Counting the bound states of a well between two plateaus

(a) A particle on the line has H = −d²/dx² + V with V = (1/2) tanh³x + 4 tanh²x + tanh x (ħ²/2m = 1). How many levels E₀ < E₁ < … lie below the continuum? Also enclose the highest of them.
(b) As in (a), with V = (1/2) tanh³x + 4 tanh²x + 2 tanh x.

Bounds are rounded outwards (lower ones down, upper ones up). Gaps and percentages come from the rounded numbers as printed.

(a) Put t = tanh x ∈ (−1, 1), so that t′ = 1 − t² and V = t³/2 + 4t² + t, which tends to 5/2 on the left and 11/2 on the right. The continuum starts at 5/2, which is also the min–max value of any level that doesn't exist.

The Rosen–Morse potential V₀ = 40t²/9 + 10t/9 has levels eₙ = 40/9 − (5/3 − n)² − (25/81)/(5/3 − n)² while 5/3 − n > √5/3, and a continuum from 10/3. Since
  V − V₀ + 5/6 = t³/2 − 4t²/9 − t/9 + 5/6 = (t + 1)[(1/2)(t − 17/18)² + 251/648] ≥ 0
min–max gives E₁ ≥ 10/3 − 5/6 = 5/2. So there is at most one level.

Take ψ = φ = e^(−2x/5) (sech x)^(8/5), so that ψ′/φ = −8t/5 − 2/5. Averaging over the normalized φ², (n + 16/5)⟨tⁿ⁺¹⟩ = n⟨tⁿ⁻¹⟩ − (4/5)⟨tⁿ⟩, so ⟨t⟩ = −1/4, ⟨t²⟩ = 2/7 and ⟨t³⟩ = −51/364. Then
  kinetic = ⟨64t²/25 + 32t/25 + 4/25⟩ = 128/175 − 8/25 + 4/25 = 4/7
  potential = ⟨t³/2 + 4t² + t⟩ = −51/728 + 8/7 − 1/4 = 599/728
and E₀ ≤ 4/7 + 599/728 = 145/104 < 1.3943. That is below 5/2, so the count is exactly one.

For real W(x), integrating ‖ψ′ + Wψ‖² by parts gives H = A†A + U, with A = d/dx + W and U = V + W′ − W². As A†A ≥ 0, E₀ ≥ inf U, and a number lies under U if the difference can be written with no negative term. With W = bt + a, U = t³/2 + (−b² − b + 4)t² + (1 − 2ab)t + b − a², and inf U is largest near a = 0.367 and b = 1.45. For W = 17t/12 + 1/3,
  W′ = 17/12 − 17t²/12 and W² = 289t²/144 + 17t/18 + 1/9
  U = t³/2 + 83t²/144 + t/18 + 47/36
  U − 13/10 = t³/2 + 83t²/144 + t/18 + 1/180 = (t + 1/20)²(t/2 + 379/720) + (t/600 + 407/96000) ≥ 0
so E₀ ≥ 13/10 = 1.3.

So 1.3000 ≤ E₀ ≤ 1.3943, a gap of 8.5% of its binding energy (1.11). Numerically (uncertified) E₀ ≈ 1.39094. On the same scale the lower bound misses it by 8.2%, and the upper by 0.30%.

(b) Put t = tanh x ∈ (−1, 1), so that t′ = 1 − t² and V = t³/2 + 4t² + 2t, which tends to 3/2 on the left and 13/2 on the right. The continuum starts at 3/2, which is also the min–max value of any level that doesn't exist.

The Rosen–Morse potential V₀ = 15t²/4 + 3t/2 has levels eₙ = 15/4 − (3/2 − n)² − (9/16)/(3/2 − n)² while 3/2 − n > √3/2, and a continuum from 9/4. Since
  V − V₀ + 3/4 = t³/2 + t²/4 + t/2 + 3/4 = (t + 1)[(1/2)(t − 1/4)² + 23/32] ≥ 0
min–max gives E₁ ≥ 9/4 − 3/4 = 3/2. So there is at most one level.

Take ψ = φ = e^(−3x/4) (sech x)^(3/2), so that ψ′/φ = −3t/2 − 3/4. Averaging over the normalized φ², (n + 3)⟨tⁿ⁺¹⟩ = n⟨tⁿ⁻¹⟩ − (3/2)⟨tⁿ⟩, so ⟨t⟩ = −1/2, ⟨t²⟩ = 7/16 and ⟨t³⟩ = −53/160. Then
  kinetic = ⟨9t²/4 + 9t/4 + 9/16⟩ = 63/64 − 9/8 + 9/16 = 27/64
  potential = ⟨t³/2 + 4t² + 2t⟩ = −53/320 + 7/4 − 1 = 187/320
and E₀ ≤ 27/64 + 187/320 = 161/160 < 1.0063. That is below 3/2, so the count is exactly one.

With W = bt + a, U = t³/2 + (−b² − b + 4)t² + (2 − 2ab)t + b − a², and inf U is largest near a = 0.674 and b = 1.41. For W = 7t/5 + 2/3,
  W′ = 7/5 − 7t²/5 and W² = 49t²/25 + 28t/15 + 4/9
  U = t³/2 + 16t²/25 + 2t/15 + 43/45
  U − 47/50 = t³/2 + 16t²/25 + 2t/15 + 7/450 = (t + 1/8)²(t/2 + 103/200) + (173/23040 − 31t/9600) ≥ 0
so E₀ ≥ 47/50 = 0.94.

So 0.9400 ≤ E₀ ≤ 1.0063, a gap of 13% of its binding energy (0.494). Numerically (uncertified) E₀ ≈ 1.00557. On the same scale the lower bound misses it by 13%, and the upper by 0.15%.